The magnetization curve of the spin-½ Heisenberg J₁–J₃ chain

Each site n ∈ ℤ has a spin Sₙ of length ½ (ħ = 1), and

H = H₀ − h Sᶻ_total, with H₀ = Σₙ [Sₙ·Sₙ₊₁ + Sₙ·Sₙ₊₃].

Bound M, the ground state's Sᶻ per site, for h ≥ 0.

Bounds on energies, M and h are rounded outwards (lower ones down, upper ones up). Widths come from the printed bounds.

Let e(h) be the ground-state energy per site. At h = 2.8, the translates of

K = 0.16 S₁·S₂ + 0.22 S₂·S₃ + 0.24 S₃·S₄ + 0.22 S₄·S₅ + 0.16 S₅·S₆ + 0.32 S₁·S₄ + 0.36 S₂·S₅ + 0.32 S₃·S₆ − 0.34 Sᶻ₁ − 0.51 Sᶻ₂ − 0.55 Sᶻ₃ − 0.55 Sᶻ₄ − 0.51 Sᶻ₅ − 0.34 Sᶻ₆

add up to H. The lowest sectors of K begin at −0.918 for total Sᶻ = 0 (20 states), −1.1064 for 1 (15), −1.105 for 2 (6) and −0.9 for 3 (1). So e(2.8) ≥ −1.107.

Below, L ≤ e comes in the same way from clusters of up to eleven spins, with optimized weights. These are separate certificates, which are not printed, and L(2.8) = −1.067 improves on the bound from K. A matrix-product state with ⟨H₀⟩ ≤ ε and magnetization m (both rounded safely) gives e ≤ U = ε − hm, rounded up. Reversing all spins shows that M ≥ 0 for h > 0. A ground state at h is a trial state at h′, so (h′ − h)M ≤ U(h) − L(h′), and the best h′ on each side gives the last column. A cluster certificate proves M = 0.5 for h > 4.001.

h | ε | m | U | L | proved M
0 | −0.6906 | 0 | −0.6906 | −0.721 | within ±0.065
0.4 | −0.686 | 0.0208 | −0.6943 | −0.726 | 0 to 0.094
0.8 | −0.6643 | 0.0563 | −0.7093 | −0.742 | 0 to 0.14
1.2 | −0.6209 | 0.0996 | −0.7404 | −0.769 | 0.01 to 0.18
1.6 | −0.5568 | 0.1453 | −0.7892 | −0.818 | 0.05 to 0.23
2 | −0.4719 | 0.1925 | −0.8569 | −0.88 | 0.10 to 0.27
2.4 | −0.3649 | 0.2411 | −0.9435 | −0.966 | 0.15 to 0.31
2.8 | −0.2338 | 0.2915 | −1.05 | −1.067 | 0.21 to 0.36
3.2 | −0.0762 | 0.344 | −1.177 | −1.192 | 0.27 to 0.40
3.6 | 0.1134 | 0.3997 | −1.3255 | −1.337 | 0.33 to 0.44
4 | 0.50001 | 0.5 | −1.49999 | −1.50001 | 0.407 to 0.5
4.4 | 0.5 | 0.5 | −1.7 | −1.7 | 0.5

The trial magnetization rises at every step of this grid until it saturates.

At h = 2, the rows 1.2 and 2.8 give (−0.769 + 0.8569)/0.8 ≤ M ≤ (−0.8569 + 1.067)/0.8. That interval depends on the cluster as follows. The row S₁…S₆ beats the −1.107 of K on the same cluster, because K has simple weights in place of the optimal ones.

cluster | L(1.2) | L(2.8) | M(2) | width, as a part of saturation | time
S₁…S₄ | −1.008 | −1.20001 | 0 to 0.43 | 86% | 0.05 s
S₁…S₅ | −0.918 | −1.14001 | 0 to 0.36 | 72% | 0.08 s
S₁…S₆ | −0.885 | −1.106 | 0 to 0.32 | 64% | 0.1 s
S₁…S₇ | −0.812 | −1.094 | 0.05 to 0.30 | 50% | 0.2 s
S₁…S₈ | −0.797 | −1.088 | 0.07 to 0.29 | 44% | 0.6 s
S₁…S₉ | −0.785 | −1.081 | 0.08 to 0.29 | 42% | 1 s
S₁…S₁₀ | −0.78 | −1.073 | 0.09 to 0.28 | 38% | 3 s
up to 11 spins | −0.769 | −1.067 | 0.10 to 0.27 | 34% | 5 s

The rounded table can't prove an exactly flat plateau, but it limits how wide one can be. A state of magnetization M has ⟨H₀⟩ ≥ L + hM for every row of the first table. To be a ground state it must lie at or below every trial energy, which is possible only between the fields listed here for chosen values of M.

M | ⟨H₀⟩ ≥ | lowest h | highest h
0 | −0.721 | 0 | (−0.6209 + 0.721)/0.0996 ≤ 1.01
1/6 | −0.54667 | (−0.54667 + 0.6209)/(1/6 − 0.0996) ≥ 1.10 | (−0.3649 + 0.54667)/(0.2411 − 1/6) ≤ 2.45
1/4 | −0.366 | (−0.366 + 0.4719)/(0.25 − 0.1925) ≥ 1.84 | (−0.0762 + 0.366)/(0.344 − 0.25) ≤ 3.09